Free energy of the Blume–Capel model on the bilayer trellis lattice

The infinite bilayer trellis lattice has sites A, B, C and D in each cell (x,y). The bonds are A–A(1,0), A–B, A–C, A–C(−1,0), A–C(0,−1), B–B(1,0), B–D, B–D(−1,0), B–D(0,−1), C–C(1,0), C–D, D–D(1,0) and their translates, where a bare letter means cell 0. Each site has a spin σ = +1, 0 or −1. The Boltzmann weight has a factor (2/5)^(σᵢσⱼ) for each bond and (1/10)^(σᵢ²) for each site. Z sums these weights on a box of N sites with free boundaries. Bound p = lim (ln Z)/N, which is −βf per site.

Bounds are rounded outwards (lower ones down, upper ones up), and the gaps between them come from the printed numbers.

Give the states +, 0, − independent probabilities (1/12, 5/6, 1/12) on every site. By Gibbs–Bogoliubov, p is at least any state's entropy plus its mean log weight, here 0.5661 + (1/6) ln(1/10), so p ≥ 0.1823.

Order the sites by y, then x, then letter, and write the weight as a product of one factor W per site, which depends on that site and on a few earlier ones, its shield. Summing over the last site turns its W into a number R(shield), and so on backwards, so each site multiplies Z by between min R and max R. Moving a positive factor from some sites in one W to their translates in another leaves p unchanged, and can make R more even. Each site is numbered 0, and its shield 1, 2, … is the first k of its list, but always includes those before the semicolon, with which it interacts.
A: C(−1,0), A(−1,0), C(0,−1); D(−1,0), C(1,−1), B(−1,0), D(0,−1)
B: A, D(−1,0), B(−1,0), D(0,−1); D(1,−1), D(2,−1), C(−1,0)
C: A, C(−1,0); B, C(1,−1), D(−1,0), C(2,−1), D(1,−1)
D: C, B, D(−1,0); D(1,−1), D(2,−1), A, C(1,−1)
Shield states are listed up to reversing all spins.

With nothing moved, only the sites that interact with site 0 matter.
A: W = (2/5)^(σ₀σ₁ + σ₀σ₂ + σ₀σ₃) · (1/10)^(σ₀²), so R(+++) = 0.006 + 1 + 1.563 = 2.569, R(++0) = R(+0+) = R(0++) = 0.016 + 1 + 0.625 = 1.641, R(+0−) = R(+−0) = R(0+−) = R(000) = 2×0.100 + 1 = 1.200, and otherwise R = 1.290.
B: W = (2/5)^(σ₀σ₁ + σ₀σ₂ + σ₀σ₃ + σ₀σ₄) · (1/10)^(σ₀²). The 41 sums run from R(++−−) = 2×0.100 + 1 = 1.200 to R(++++) = 0.003 + 1 + 3.906 = 4.909.
C: W = (2/5)^(σ₀σ₁ + σ₀σ₂) · (1/10)^(σ₀²), so R(++) = 0.016 + 1 + 0.625 = 1.641, R(+0) = R(0+) = 0.040 + 1 + 0.250 = 1.290, R(+−) = R(00) = 2×0.100 + 1 = 1.200.
D: W = (2/5)^(σ₀σ₁ + σ₀σ₂ + σ₀σ₃) · (1/10)^(σ₀²), so R(+++) = 0.006 + 1 + 1.563 = 2.569, R(++0) = R(+0+) = R(0++) = 0.016 + 1 + 0.625 = 1.641, R(+0−) = R(+−0) = R(0+−) = R(000) = 2×0.100 + 1 = 1.200, and otherwise R = 1.290.
Hence, rounding outwards, 1.200 × 1.200 × 1.200 × 1.200 ≤ e^(4p) ≤ 2.569 × 4.909 × 1.641 × 2.569, and 0.182 ≤ p ≤ 0.994.

At k = 2, move factors from 3 of B to 0 of B; 2 of D to 0 of B; 1,2 of A to 0,1 of C; 2,3 of B to 0,2 of D; 1,2 of C to 0,1 of A and 2,3 of D to 0,2 of B.
A: W = (2/5)^(σ₀σ₁ + σ₀σ₂ + σ₀σ₃) · (1/10)^(σ₀²) · (3/4)^(σ₁σ₂) · (8/7)^(σ₀σ₁), so R(+++) = 0.0055 + 0.7500 + 1.0254 ≈ 1.781, R(++0) = 1.174, R(++−) = 0.034286 + 0.750000 + 0.164063 ≈ 0.9483, R(+0+) = 1.565, R(+00) = 1.264, R(+0−) = 1.202, R(+−+) = 1.686, R(+−0) = 1.602, R(+−−) = 1.761, R(0++) = 1.641, R(0+0) = R(00+) = 1.290, R(0+−) = R(000) = 1.200.
B: W = (2/5)^(σ₀σ₁ + σ₀σ₂ + σ₀σ₃ + σ₀σ₄) · (1/10)^(σ₀²) · (3/4)^(σ₀² + σ₂σ₃ − σ₃²) · (4/5)^(σ₀² − σ₀σ₂). The 41 sums run from R(+00−) = 2×0.060 + 1 = 1.120 to R(++++) = 0.002 + 1 + 1.875 = 2.877.
C: W = (2/5)^(σ₀σ₁ + σ₀σ₂) · (1/10)^(σ₀²) · (4/3)^(σ₀σ₁) · (7/8)^(σ₁σ₂), so R(++) = 0.019 + 0.875 + 0.410 = 1.304, R(+0) = 0.053 + 1 + 0.188 = 1.241, R(+−) = 0.152 + 1.143 + 0.086 = 1.381, R(0+) = 0.040 + 1 + 0.250 = 1.290, R(00) = 2×0.100 + 1 = 1.200.
D: W = (2/5)^(σ₀σ₁ + σ₀σ₂ + σ₀σ₃) · (1/10)^(σ₀²) · (5/4)^(σ₂² − σ₂σ₃) · (4/3)^(σ₀σ₂), so R(+++) = 0.0085 + 1 + 1.1719 ≈ 2.180, R(++0) = 1.863, R(++−) = 1.939, R(+0+) = 1.641, R(+00) = R(00+) = 1.290, R(+0−) = R(000) = 2×0.100 + 1 = 1.200, R(+−+) = 2.130, R(+−0) = 1.510, R(+−−) = 1.241, R(0++) = 1.490, R(0+0) = 1.551, R(0+−) = 1.888.
Hence, rounding outwards, 0.9483 × 1.120 × 1.200 × 1.200 ≤ e^(4p) ≤ 1.781 × 2.877 × 1.381 × 2.181, and 0.106 ≤ p ≤ 0.685.

Next, arbitrary moved factors are optimized for each side separately, the lower one by a local search. The upper bound is then the Markov entropy decomposition, which replaces the entropy per site by that of a site given its shield. Gaps are relative to Δ = p + 0.4364, the gain over uniformly random states, which is 0.662 at the midpoint of the best bounds.
k | shield states | p ≥ | p ≤ | gap/Δ | time
2 | 74 | 0.192 | 0.303 | 17% | 0.3 s
3 | 83 | 0.193 | 0.302 | 16% | 0.4 s
4 | 164 | 0.197 | 0.296 | 15% | 0.6 s
5 | 488 | 0.211 | 0.263 | 7.9% | 1 s
6 | 1,460 | 0.211 | 0.255 | 6.6% | 3 s
7 | 4,376 | 0.211 | 0.241 | 4.5% | 27 s

The Bethe approximation, 0.2383, is not excluded by the bounds. At k = 5, the upper bound is 0.994 with nothing moved, 0.606 with one-site factors, 0.265 with pairs and 0.263 with triples, as with all factors.

The local distribution that attains the k = 7 upper bound has, uncertified, ⟨σᵢσⱼ⟩ = −0.075 and ⟨σᵢ²⟩ = 0.287, against 0 and 0.167 in the product state. With the weight (1/10)^(σᵢ²) changed to w^(σᵢ²), the bounds on p are these.
w | product state ≥ | k = 5 ≥ | k = 5 ≤
1/20 | 0.095 | 0.104 | 0.115
1/15 | 0.124 | 0.140 | 0.161
1/10 | 0.182 | 0.211 | 0.263
1/8 | 0.223 | 0.263 | 0.345
1/6 | 0.287 | 0.348 | 0.484
1/4 | 0.569 | 0.506 | 0.737